Effective mass along ∇y from the ground state's density, in a rectangular lattice with plane group p2gg

In the infinite continuum, H = −∇² + (∇²√ρ)/√ρ has ground state √ρ, where

ρ = 1 − 0.25 C₁ + 0.7 C₂
C₁ = cos x cos y
C₂ = sin x sin 2y

The coordinates are the phases of the reciprocal basis vectors, in which ∇² = ∂x² + 0.5∂y². For small k along ∇y the lowest band is φ|k|². Bound φ = m/m*, which is also a mean-field condensate's superfluid fraction at this density.

Bounds are rounded outwards (lower ones down, upper ones up). Percentages come from the printed numbers.

For periodic u, the state √ρ exp(iκ(y + u)) has energy κ²J, where J = ⟨ρ|∇(y + u)|²⟩ is a mean over the cell. The best u is exact to order κ², so φ = min J/0.5. Subdividing the cell proves 0.27 ≤ ρ ≤ 1.73, so φ ≥ 0.27. By Cauchy–Schwarz, any conserved current also gives a lower bound. A uniform one gives φ ≥ 1/⟨1/ρ⟩ ≥ 0.83, and straight streamlines (Leggett) the mean of each line's harmonic mean, φ ≥ 0.84. At fixed y, ρ averages to 1, so no u(y) improves on φ ≤ 1.

Any u has a residual r = ∇·ρ∇(y + u), and correcting it would lower J by exactly ⟨r (−∇·ρ∇)⁻¹ r⟩. Replacing ρ there by its extremes puts the minimum between J − R/0.27 and J − R/1.73, where R = ⟨r (−∇²)⁻¹ r⟩. These eight waves are needed, with −∇²f = tf:

wave | t | mean square
f₁ = cos x sin y | 1.5 | 1/4
f₂ = sin x cos 2y | 3 | 1/4
f₃ = sin 2y | 2 | 1/2
f₄ = sin 2x cos y | 4.5 | 1/4
f₅ = cos 2x sin 2y | 6 | 1/4
f₆ = sin 4y | 8 | 1/2
f₇ = sin 2x cos 3y | 8.5 | 1/4
f₈ = cos 2x sin 4y | 12 | 1/4

∇y·∇C₁ = −0.5 f₁ and ∇y·∇C₂ = f₂. So u = 0 has r = 0.125 f₁ + 0.7 f₂ and R = 0.125²×(1/4)/1.5 + 0.7²×(1/4)/3 ≈ 0.04344, giving 0.678 ≤ φ ≤ 0.950, which gains nothing from below. Next vary u in f₁ and f₂.

−∇·(C₁∇f₁) = (1/4) f₃ + (3/4) f₅
−∇·(C₂∇f₁) = (3/8) f₄ − (7/8) f₇
−∇·(C₁∇f₂) = (3/4) f₄ + (5/4) f₇
−∇·(C₂∇f₂) = f₆ − (3/2) f₈

With coefficients c₁ and c₂, J = 0.5 − 0.0625 c₁ − 0.35 c₂ + 0.375 c₁² + 0.75 c₂². Near its minimum, u = 0.08 f₁ + 0.23 f₂ has J ≈ 0.4566 and
r = 0.005 f₁ + 0.01 f₂ + 0.005 f₃ + 0.022125 f₄ + 0.015 f₅ − 0.161 f₆ + 0.120875 f₇ + 0.2415 f₈.
Then R ≈ 0.00332 (its largest parts being 49% from f₆, 37% from f₈ and 13% from f₇), so 0.888 ≤ φ ≤ 0.910. The best u has the symmetry of ∇y·∇ρ, and all such waves up to a cutoff give:

symmetrized waves in u | J/0.5 ≤ | φ ≥ | φ ≤ | width/(1 − φ) | time
4 with t ≤ 3 | 0.914 | 0.887 | 0.910 | 24% | 1 ms
9 with t ≤ 8.5 | 0.9086 | 0.8970 | 0.9068 | 10% | 0.8 ms
21 with t ≤ 18 | 0.9056 | 0.9026 | 0.9052 | 2.7% | 0.9 ms
47 with t ≤ 41.5 | 0.904554 | 0.904475 | 0.904542 | 0.070% | 4 ms
104 with t ≤ 93.5 | 0.9045239 | 0.9045222 | 0.9045237 | 0.0016% | 2 ms

So 1.1055542 ≤ m*/m ≤ 1.1055561. Second order in ρ − 1 gives 1 − 0.04344/0.5, which is provably too high, by about 9.0% of 1 − φ. Along ∇x, φ lies in [0.9439, 0.9440], so that direction is lighter.

Changing the modulation gives:

ρ | second order | certified φ
1 − 0.125 C₁ + 0.35 C₂ | 0.9783 | [0.9778, 0.9779]
1 + 0.7 C₂ | 0.9183 | [0.9111, 0.9112]
1 − 0.25 C₁ | 0.9948 | [0.9947, 0.9948]